Three qubits on a chain with XY exchange, and one mode with transverse coupling

With Pauli matrices X, Y, Z and an untruncated oscillator a, in units of a's quantum,
H = 0.5(Z₁ + Z₂ + Z₃) + 0.5(X₁X₂ + Y₁Y₂ + X₂X₃ + Y₂Y₃) + a†a + (0.4(X₁ + X₃) − 0.8X₂)(a + a†).
Bound the ground energy E from below, by sums of squares and by constraints on the ground state's moments.

Bounds are rounded outwards (lower ones down, upper ones up). Gaps and percentages come from the printed numbers, unless stated otherwise.

H is real and commutes with Z₁Z₂Z₃(−1)^(a†a) and the relabelling (3 → 1, 1 → 3). A Ritz state with up to 16 quanta gives E ≤ −3.80252, which is S ≈ 1.89 below the uncoupled level at −1.914. Dropping the square A†A with A = 0.4(X₁ + X₃) − 0.8X₂ + a leaves −0.96 + 0.5(Z₁ + Z₂ + Z₃) + 1.14(X₁X₂ + X₂X₃) + 0.5(Y₁Y₂ + Y₂Y₃) − 0.32X₁X₃, so E ≥ −4.1124, a gap of 0.16 S.

Any other squares A†A may be dropped too, if what remains acts on the qubits alone. Letting A combine a, a† and qubit operators of the same symmetry gives −3.8717, closing 78% of that gap. Further terms in A, the best pair first, with the runners-up in brackets:
Z₁Z₂Z₃a and Z₁Z₂Z₃a†: −3.8321, 90% closed (in their place, the pair with Y₁Z₂Y₃a would reach about −3.8341 and that with X₁X₃a −3.8371).
X₁X₃a and X₁X₃a†: −3.8228, 93% closed (in their place, the pair with Y₁Z₂Y₃a would reach about −3.8228 and that with Y₁Y₃a −3.8296).
Y₁Z₂Y₃a and Y₁Z₂Y₃a†: −3.8189, 95% closed (in their place, the pair with (Y₁Y₂Z₃a + Z₁Y₂Y₃a) would reach about −3.8195 and that with X₁Z₂X₃a −3.8219).

Pruned and rounded, such a certificate is H = R + Σ Qᵢⱼvᵢ†vⱼ, with Q positive semidefinite and given by its lower triangle:
v = (X₁ + X₃, X₂, i(Y₁Z₂ + Z₂Y₃), X₁X₂X₃, i(X₁X₂Y₃ + Y₁X₂X₃), iX₁Y₂X₃, X₁Y₂Y₃ + Y₁Y₂X₃, a, a†),
Q = [0.223; −0.357, 0.664; 0.013, 0.051, 0.06; 0.207, −0.122, 0.183, 0.695; −0.014, −0.055, −0.063, −0.197, 0.069; −0.01, −0.04, −0.046, −0.143, 0.05, 0.037; −0.067, 0.039, −0.059, −0.223, 0.063, 0.046, 0.073; 0.434, −0.793, −0.052, 0.178, 0.056, 0.041, −0.057, 0.951; −0.034, −0.007, −0.052, −0.178, 0.056, 0.041, 0.057, 0, 0.049].
Expanding reproduces H's terms with oscillators, here up to adjoints and relabelling:
X₁a: 0.434 − 0.034 = 0.4
X₂a: −0.793 − 0.007 = −0.8
a†a: 0.951 + 0.049 = 1
iY₁Z₂a: 0.052 − 0.052 = 0
X₁X₂X₃a: 0.178 − 0.178 = 0
iX₁X₂Y₃a: −0.056 + 0.056 = 0
iX₁Y₂X₃a: −0.041 + 0.041 = 0
X₁Y₂Y₃a: −0.057 + 0.057 = 0
What remains is R = −2.295 + 0.014(Z₁ + Z₃) − 0.038Z₂ + 0.682(X₁X₂ + X₂X₃) + 0.532(Y₁Y₂ + Y₂Y₃) − 0.52(Z₁Z₂ + Z₂Z₃) − 0.202X₁X₃ − 0.12Y₁Y₃ − 0.284Z₁Z₃ − 0.12(X₁X₂Z₃ + Z₁X₂X₃) − 0.08X₁Z₂X₃ + 0.126(Y₁Y₂Z₃ + Z₁Y₂Y₃) − 0.252Z₁Z₂Z₃, whose lowest eigenvalue gives E ≥ −3.898. This short version closes 69% of the first gap.

Allowing every A that is linear in the oscillator is the same as minimizing ⟨H⟩ over moments of degree 2 with all ⟨A†A⟩ ≥ 0, and gives −3.8171. An eigenstate also has ⟨[H, O]⟩ = 0, which that optimum violates. Of the most violated cases, these four gain most, with shares from unrounded bounds:
[H, Z₁X₂a] = 0.8Z₁ − 0.4iY₁X₂ − 0.4Z₁X₂X₃ − iY₁a − Z₁X₂a + iZ₁Y₂a − iZ₁Z₂Y₃a − 0.8i(Y₁X₂a² + Y₁X₂a†a) has the mean 0.19. Imposed alone, it closes 38% of what is left.
[H, X₁Z₃a] = −0.4Z₃ − 0.4iX₁Y₃ + 0.8X₁X₂Z₃ − X₁Z₃a + iY₁Z₃a − i(X₁X₂Y₃a − X₁Y₂X₃a + Z₁Y₂Z₃a) − 0.8i(X₁Y₃a² + X₁Y₃a†a) has the mean −0.18. Imposed alone, it closes 36% of what is left.
[H, X₁Y₂Y₃a] = −0.4Y₂Y₃ + 0.4iX₁Y₂Z₃ − 0.8iX₁Z₂Y₃ − i(Z₁Y₃a − Z₂Y₃a) − i(X₁X₂Y₃a + X₁Y₂X₃a − Y₁Y₂Y₃a) − X₁Y₂Y₃a + 0.8i(X₁Y₂Z₃a² + X₁Y₂Z₃a†a) − 1.6i(X₁Z₂Y₃a² + X₁Z₂Y₃a†a) has the mean −0.21. Imposed alone, it closes 28% of what is left.
[H, X₁Z₂Z₃a] = −0.4Z₂Z₃ + 0.8iX₁Y₂Z₃ − 0.4iX₁Z₂Y₃ − iY₂Z₃a − X₁Z₂Z₃a + iY₁Z₂Z₃a + 1.6i(X₁Y₂Z₃a² + X₁Y₂Z₃a†a) − 0.8i(X₁Z₂Y₃a² + X₁Z₂Y₃a†a) has the mean −0.16. Imposed alone, it closes 21% of what is left.
A ground state has ⟨O†[H, O]⟩ ≥ 0 as well, since O cannot lower its energy. One case limits the fourth moment:
O = a²: ⟨0.8(X₁a†²a + X₃a†²a) − 1.6X₂a†²a + 2a†²a²⟩ ≤ 0.

In the table O runs over the products whose commutator fits the degree, and ⟨Oᵢ†[H, Oⱼ]⟩ is a positive matrix. A row keeps the bound from a subset of its constraints if that came out higher.
constraints | moments | lower bound | gap/S | time
degree 2: squares | 67 | −3.8171 | 0.0077 | 20 ms
and [H, O] | 67 | −3.8045 | 0.0010 | 30 ms
and O†[H, O] | 67 | −3.8041 | 8.4e-4 | 0.2 s
degree 4: squares alone | 161 | −3.8171 | 0.0077 | 0.2 s
and O†[H, O] for O = a² | 161 | −3.8074 | 0.0026 | 0.1 s
and [H, O] | 161 | −3.8036 | 5.7e-4 | 0.1 s
and O†[H, O] | 161 | −3.8036* | 5.7e-4 | 3 s
*Proved, but the solver was too inaccurate to tell whether these constraints give more.
Squares of degree 4 alone gain nothing, as their quartic terms cannot cancel. The solver's residuals are bounded with the ground state's ‖aᵏψ‖ ≤ 1.6ᵏ, which follows from taking those powers for O. Maximizing ⟨H⟩ under the last row's constraints gives E ≤ −3.7952 with no trial state.

With ⟨H⟩ held below the Ritz bound, the sixth row encloses these moments of the equal mixture of ground states:
moment | first row's optimum (uncertified) | proved
⟨Z₁⟩ | −0.288 | [−0.286, −0.283]
⟨Z₂⟩ | −0.122 | [−0.136, −0.132]
⟨X₁X₂⟩ | −0.937 | [−0.935, −0.932]
⟨Y₁Y₂⟩ | −0.150 | [−0.134, −0.126]
⟨X₁a⟩ | −1.450 | [−1.47, −1.44]
⟨X₂a⟩ | 1.490 | [1.48, 1.50]
⟨a²⟩ | 2.352 | [2.34, 2.37]
⟨a†a⟩ | 2.323 | [2.30, 2.35]